A vacancy with 9 nuclei, in a field

An electron spin 1/2 has H = 500 Sᶻ + Σ A S·I (model values, MHz) with 3 × ¹⁴N (I = 1, A = 50), 3 × ¹¹B (I = 3/2, A = 8) and 3 × ¹¹B (I = 3/2, A = −60). Bound the lowest energy E at M = Sᶻ + Σ Iᶻ = −15/2, −1/2 and 13/2.

Bounds are rounded outwards (lower ones down, upper ones up), and the pieces' minima and the coefficients in Hψ/ψ are rounded down. Gains and percentages come from the printed bounds.

A star of bonds has no sign problem, so by Perron–Frobenius each group's total spin K is maximal in the lowest state, K = (3, 9/2, 9/2). Give each a piece A S·K + βSᶻ − μm, with m = Sᶻ + Kᶻ. These sum to H − μM if Σβ = 500 + 2μ, and then E ≥ μM + the sum of their minima. Their lower Breit–Rabi levels are −A/4 − μm − ½√(A²(K+½)² + 2Aβm + β²), or AK/2 ± β/2 − μm in the stretched states m = ±(K+½). With μ = 0, β = (424, 76, 0) gives E ≥ −293.748 − 57.318 − 135.000 = −486.066 at every M.

Barta's bound is E ≥ min Hψ/ψ for any ψ > 0, with the off-diagonal elements made negative. View a group as 2K qubits with n up, and take ψ = Π zⁿ. To the diagonal energy, flip-flops add −Σ|A|z(2K − n)/2 with the electron up, and −Σ|A|n/(2z) with it down.

M = −15/2. The basis state Sᶻ = −1/2, Kᶻ = (2, −9/2, −9/2) gives E ≤ −(500 + 50×2 − 8×9/2 + 60×9/2)/2 = −417. With μ = −22 the minima are:
  A = 50, β = 570, at m = 3/2: −12.5 + 33 − ½√(175² + 85500 + 570²) ≥ −311.549
  A = 8, β = 22, at m = −5 (stretched): 18 − 11 − 110 ≥ −103.000
  A = −60, β = −136, at m = −5 (stretched): −135 + 68 − 110 ≥ −177.000
So E ≥ −311.549 − 103.000 − 177.000 + 165 = −426.549. With z = (3.64, 0.144, 0.485), Hψ/ψ is at least:
  electron up, Σn = 4: −390.134 + 116n₁ + 4.576n₂ − 15.45n₃, least at (0, 0, 4): −451.934
  electron down, Σn = 5: −292 − 31.869n₁ − 31.778n₂ − 31.856n₃, least at (5, 0, 0): −451.345
So E ≥ −451.934 by Barta. Diagonalizing 36 states certifies [−426.5213, −426.5212], with ⟨Kᶻ⟩ ≈ (1.94, −4.49, −4.46).

M = −1/2. The basis state Sᶻ = −1/2, Kᶻ = (3, 3/2, −9/2) gives E ≤ −(500 + 50×3 + 8×3/2 + 60×9/2)/2 = −466. With μ = −3.8 the minima are:
  A = 50, β = 366, at m = 5/2: −12.5 + 9.5 − ½√(175² + 91500 + 366²) ≥ −256.023
  A = 8, β = 160.4, at m = 0: −2 − ½√(40² + 160.4²) ≥ −84.657
  A = −60, β = −34, at m = −5 (stretched): −135 + 17 − 19 ≥ −137.000
So E ≥ −256.023 − 84.657 − 137.000 + 1.9 = −475.78. With z = (3.1, 2.9, 1), Hψ/ψ is at least:
  electron up, Σn = 11: −547.4 + 102.5n₁ + 15.6n₂, least at (0, 2, 9): −516.2
  electron down, Σn = 12: −292 − 33.065n₁ − 5.38n₂, least at (6, 6, 0): −522.67
So E ≥ −522.67 by Barta. Diagonalizing 115 states certifies [−471.690, −471.689], with ⟨Kᶻ⟩ ≈ (2.96, 1.50, −4.47).

M = 13/2. The basis state Sᶻ = −1/2, Kᶻ = (3, 9/2, −1/2) gives E ≤ −(500 + 50×3 + 8×9/2 + 60×1/2)/2 = −358. With μ = 24 the minima are:
  A = 50, β = 83, at m = 5/2: −12.5 − 60 − ½√(175² + 20750 + 83²) ≥ −193.190
  A = 8, β = 9, at m = 4: −2 − 96 − ½√(40² + 576 + 9²) ≥ −121.754
  A = −60, β = 456, at m = −1: 15 + 24 − ½√(300² + 54720 + 456²) ≥ −257.925
So E ≥ −193.190 − 121.754 − 257.925 + 156 = −416.869. With z = (3.26, 25.7, 4.55), Hψ/ψ is at least:
  electron up, Σn = 18: −2350.7 + 106.5n₁ + 106.8n₂ + 106.5n₃, least at (6, 3, 9): −432.8
  electron down, Σn = 19: −292 − 32.669n₁ − 4.156n₂ + 23.406n₃, least at (6, 9, 4): −431.794
So E ≥ −432.8 by Barta. Diagonalizing 49 states certifies [−394.515, −394.514], with ⟨Kᶻ⟩ ≈ (2.91, 4.49, −0.46).

Each bound's distance from the upper end of E's enclosure, relative to that end's gain below the basis state. The last two bounds optimize a log ψ that is quadratic in the n's:
M | gain | pieces | Barta | quadratic, lower | quadratic, upper
−15/2 | 9.5212 | 0.29% | 267% | −426.5235 (0.024%) | −426.5210 (<0.01%)
−1/2 | 5.689 | 72% | 896% | −474.00 (41%) | −471.676 (0.23%)
13/2 | 36.514 | 61% | 105% | −400.63 (17%) | −394.474 (0.11%)